Bounds on the spin states of a ligand-bridged chain of ions of spin 1/2, 1 and 1/2, with a hole

The cluster has six orbitals and seven electrons, with model parameters in eV:
- ions A and C: orbital d₁ at ε = −6; U = 8
- ligands L and M: orbital p at ε = 0; no interaction
- ion B: orbitals d₁ and d₂ at ε = −12; U = 8, J = 1
Each atom has Σ εᵢnᵢ + U Σ nᵢ↑nᵢ↓, plus Kanamori's (U − 5J/2)nᵢnⱼ − 2J Sᵢ·Sⱼ + J(c†ᵢ↑c†ᵢ↓cⱼ↓cⱼ↑ + h.c.) for each pair of its orbitals. The hopping −t Σσ (c†ᵢσ cⱼσ + h.c.) has t = 1.5 for A(d₁)–L(p), B(d₁)–L(p), B(d₁)–M(p) and C(d₁)–M(p).

E(S) is this finite model's lowest energy with total spin S, measured from −31 eV, the rounded minimum without hopping. Which spin is lowest, and how much of the Hilbert space does a proof need?

Bounds are rounded outwards (lower ones down, upper ones up, after a tiny safety margin that can shift even round values). Differences and percentages come from the printed numbers.

Write n(s) for an atom with n electrons and spin s. The atomic multiplets used below are
- A and C: 0(0) at 0; 1(1/2) at −6; 2(0) at −4
- L and M: 0 for any filling
- B: 1(1/2) at −12; 2(1) at −19; 2(0) at −17; 3(1/2) at −17

Sort the states of spin S into classes by the multiplet on each atom, merging classes that differ by a symmetry of the bond pattern. If a state's parts have lengths xₖ, then ⟨H⟩ ≥ Σ fₖxₖ² − 2Σ τₖₗxₖxₗ, where fₖ is class k's atomic energy and τₖₗ, for l < k, is the norm of the hopping between two classes. So this comparison matrix's lowest eigenvalue bounds E(S) from below. H also conserves the parity of the electron count in each of {A(d₁), L(p), B(d₁), M(p), C(d₁)} and B(d₂), so each parity sector can have its own matrix, and E(S) is at least the least of their bounds. Numerically a lowest state lies in (even, odd) for S = 1/2, 3/2 and 5/2. There the matrix has 33 classes for S = 1/2, 21 classes for S = 3/2 and three classes for S = 5/2, of which the table lists the main ones.

class | A L B M C | f | τ to earlier rows, S = 1/2 | τ to earlier rows, S = 3/2 | τ to earlier rows, S = 5/2 | x² at the bound, S = 1/2 | true weight
1 | 1(1/2) 2(0) 2(1) 1(1/2) 1(1/2) | 0 | – | – | – | 0.281 | 0.302
2 | 1(1/2) 1(1/2) 3(1/2) 1(1/2) 1(1/2) | 2 | 2.12 to 1 | 2.12 to 1 | 2.12 to 1 | 0.145 | 0.142
3 | 1(1/2) 2(0) 2(0) 1(1/2) 1(1/2) | 2 | 1.84 to 2 | 1.84 to 2 | no such state | 0.054 | 0.021
4 | 1(1/2) 2(0) 3(1/2) 0(0) 1(1/2) | 2 | 1.84 to 1, 1.06 to 3 | 1.84 to 1, 1.06 to 3 | no such state | 0.039 | 0.026
5 | 2(0) 0(0) 2(1) 2(0) 1(1/2) | 2 | 2.12 to 1 | 2.12 to 1 | no such state | 0.073 | 0.089
6 | 2(0) 1(1/2) 2(1) 1(1/2) 1(1/2) | 2 | 1.50 to 1 | 1.50 to 1 | 1.50 to 1 | 0.108 | 0.127
7 | 2(0) 0(0) 2(0) 2(0) 1(1/2) | 4 | 2.12 to 3 | no such state | no such state | 0.017 | 0.005
8 | 2(0) 0(0) 3(1/2) 1(1/2) 1(1/2) | 4 | 3.00 to 2, 1.50 to 5, 1.84 to 6, 1.50 to 7 | 2.12 to 2, 1.50 to 5, 1.84 to 6 | no such state | 0.101 | 0.114
9 | 2(0) 1(1/2) 2(0) 1(1/2) 1(1/2) | 4 | 1.50 to 3, 1.06 to 8 | 1.50 to 3, 1.06 to 8 | no such state | 0.017 | 0.012
10 | 2(0) 1(1/2) 2(1) 0(0) 2(0) | 4 | 1.50 to 5, 2.12 to 6 | 1.50 to 5, 2.12 to 6 | no such state | 0.027 | 0.039
11 | 2(0) 1(1/2) 3(1/2) 0(0) 1(1/2) | 4 | 1.50 to 4, 1.84 to 6, 1.06 to 9 | 1.50 to 4, 1.84 to 6, 1.06 to 9 | no such state | 0.016 | 0.010
12 | 1(1/2) 2(0) 2(1) 2(0) 0(0) | 6 | 2.12 to 1 | 2.12 to 1 | no such state | 0.017 | 0.019
13 | 2(0) 0(0) 3(1/2) 0(0) 2(0) | 6 | 3.00 to 8, 2.60 to 10 | no such state | no such state | 0.017 | 0.023
14 | 1(1/2) 2(0) 1(1/2) 2(0) 1(1/2) | 7 | 2.60 to 1, 1.50 to 3 | 2.60 to 1, 1.50 to 3 | no such state | 0.025 | 0.015
the rest | … | … | … | … | … | 0.063 | 0.056

With their entries unrounded, the whole matrices' lowest eigenvalues are at least −5.518, −4.879 and −1.784. Next, keep all states below a cut in f. Alone they give an upper bound. Keeping their coupling to the rest, whose own block is replaced by floors from its comparison matrix, gives a lower bound. For S = 1/2 the cuts keep 6, 42, 80, 146 and 200 of 210 states. The last row is a verified diagonalization, and the others took 0.7 s in all.

method | E(1/2) | E(3/2) | E(5/2)
classes by charge alone | ≥ −5.961 | ≥ −5.231 | ≥ −1.784
classes by multiplet | ≥ −6.115 | ≥ −5.221 | ≥ −1.784
classes by multiplet and parity | ≥ −5.518 | ≥ −4.879 | ≥ −1.784
cut at 1 eV | [−5.518, 0.001] | [−4.879, 0.001] | [−1.784, 0.001]
cut at 3 eV | [−5.518, −2.674] | [−4.593, −2.640] | [−1.784, −1.783]
cut at 6 eV | [−5.012, −3.622] | [−4.078, −3.254] | [−1.784, −1.783]
cut at 10 eV | [−4.699, −4.546] | [−4.078, −4.048] | [−1.784, −1.783]
cut at 16 eV | [−4.697, −4.696] | [−4.078, −4.077] | [−1.784, −1.783]
all states | [−4.6968, −4.6967] | [−4.0771, −4.0770] | [−1.7839, −1.7838]

For S = 1/2 the multiplet bound in the sector shown misses the last row's upper end by 0.8213 eV, or 17% of |E(1/2)|, which measures the gain from hopping. Making the true state's couplings between classes all negative changes nothing, so the slack comes from its parts not attaining the norms and floors. Finer classes needn't help: for S = 1/2, splitting the charge classes by multiplet lowers the bound. The ground state is a doublet, and the quartet is 619.6 to 619.8 meV higher. Given its upper bound, the rows down to the cut at 3 eV already exclude the other spins shown.

With every hopping scaled, the bound by multiplet and parity and a numerical eigenvector give these brackets.

factor | E(1/2) | E(3/2) | E(5/2) | width/|E(1/2)|
0.25 | [−0.529, −0.427] | [−0.517, −0.412] | [−0.19243, −0.19242] | 24%
0.5 | [−1.851, −1.519] | [−1.728, −1.404] | [−0.63936, −0.63935] | 22%
1.5 | [−9.647, −8.386] | [−8.349, −7.087] | [−3.02337, −3.02336] | 15%
2 | [−13.933, −12.255] | [−11.937, −10.231] | [−4.29151, −4.29150] | 14%